Ground state of a quantum graph with two independent loops and six Dirichlet ends

The wires are AB, AH, BC, BD, CG, DE, DF, EG, FH, AO, CO, EO, FO, GO, HO of length 1. On each, the Hamiltonian is −d²/dx². At an end marked O, ψ = 0. At the vertices A to H, ψ is continuous and its outgoing slopes add up to zero. Bound the lowest level λ₁.

Bounds are rounded outwards (lower ones down, upper ones up), and the tabulated energies are rounded up. Gaps come from the printed bounds.

The total length is 15, and every point has two routes to O that share no wire, so rearrangement onto an interval gives λ₁ ≥ π²/225 ≥ 0.0438.

The torsion function w solves −w″ = 1. Its vertex values, named after the vertices, obey Σ(own − neighbour's)/ℓ = Σℓ/2, summed over a vertex's wires, of lengths ℓ:

6A − 2B − 2H = 3
−2A + 6B − 2C − 2D = 3
−2B + 6C − 2G = 3
−2B + 6D − 2E − 2F = 3
−2D + 6E − 2G = 3
−2D + 6F − 2H = 3
−2C − 2E + 6G = 3
−2A − 2F + 6H = 3

So (A, B, C, D, E, F, G, H) = (33, 45, 33, 45, 33, 33, 30, 30)/16.

wire | ℓ | w, with x from the first end | maximum | ∫w | ∫w²
AB | 1 | 33/16 + 5x/4 − x²/2 | 45/16 at B | 121/48 | 6.4029
AH | 1 | 33/16 + 5x/16 − x²/2 | 2.111 at x = 5/16 | 2.052 | 4.2154
BC | 1 | 45/16 − x/4 − x²/2 | 45/16 at B | 121/48 | 6.4029
BD | 1 | 45/16 + x/2 − x²/2 | 47/16 at x = 1/2 | 139/48 | 8.3872
CG | 1 | 33/16 + 5x/16 − x²/2 | 2.111 at x = 5/16 | 2.052 | 4.2154
DE | 1 | 45/16 − x/4 − x²/2 | 45/16 at D | 121/48 | 6.4029
DF | 1 | 45/16 − x/4 − x²/2 | 45/16 at D | 121/48 | 6.4029
EG | 1 | 33/16 + 5x/16 − x²/2 | 2.111 at x = 5/16 | 2.052 | 4.2154
FH | 1 | 33/16 + 5x/16 − x²/2 | 2.111 at x = 5/16 | 2.052 | 4.2154
AO | 1 | 33/16 − 25x/16 − x²/2 | 33/16 at A | 1.115 | 1.5982
CO | 1 | 33/16 − 25x/16 − x²/2 | 33/16 at C | 1.115 | 1.5982
EO | 1 | 33/16 − 25x/16 − x²/2 | 33/16 at E | 1.115 | 1.5982
FO | 1 | 33/16 − 25x/16 − x²/2 | 33/16 at F | 1.115 | 1.5982
GO | 1 | 15/8 − 11x/8 − x²/2 | 15/8 at G | 49/48 | 1.3365
HO | 1 | 15/8 − 11x/8 − x²/2 | 15/8 at H | 49/48 | 1.3365

For a positive function, the least value of −w″/w is a lower bound (Barta), so λ₁ ≥ 1/max w ≥ 0.3404. As a trial state, w gives λ₁ ≤ ∫w/∫w² ≈ 27.69/59.93, at most 0.4621.

Grounding one more vertex (ψ = 0 there) gives a lowest level of at most λ₂. The new torsion function peaks at 2.222 for A, 1.546 for B, 2.222 for C, 1.546 for D, 2.222 for E, 2.222 for F, 2.433 for G and 2.433 for H. With B grounded it has A = 87/94, C = 87/94, D = 135/94, E = 66/47, F = 66/47, G = 60/47, H = 60/47 and peaks on DE and on DF, so Barta gives λ₂ ≥ 0.646.

With more digits, the energy of w is 27.6875/59.9258 ≈ 0.46203, and its variance is 15/59.9258 − 0.46203² ≈ 0.03684. Temple's bound is 0.46203 − 0.03684/(0.646 − 0.46203), so λ₁ ≥ 0.2617, no better than Barta's 0.3404. Each further step solves −v″ = w and replaces w by v. The table gives its energy and variance, and Temple's bound both with λ₂ ≥ 0.646 and with λ₂ ≥ 1.16, which an exact count of levels proves.

step | upper | variance | lower, with 0.646 | with 1.16 | smaller gap/upper | time so far
1 | 0.46203 | 0.03684 | 0.2617 | 0.4092 | 11% | 1 ms
2 | 0.45532 | 0.0004444 | 0.45298 | 0.45468 | 0.14% | 3 ms
3 | 0.455061 | 2.11×10⁻⁵ | 0.454950 | 0.455031 | 0.0066% | 4 ms
4 | 0.45504804 | 1.09×10⁻⁶ | 0.4550423 | 0.4550464 | 0.00036% | 6 ms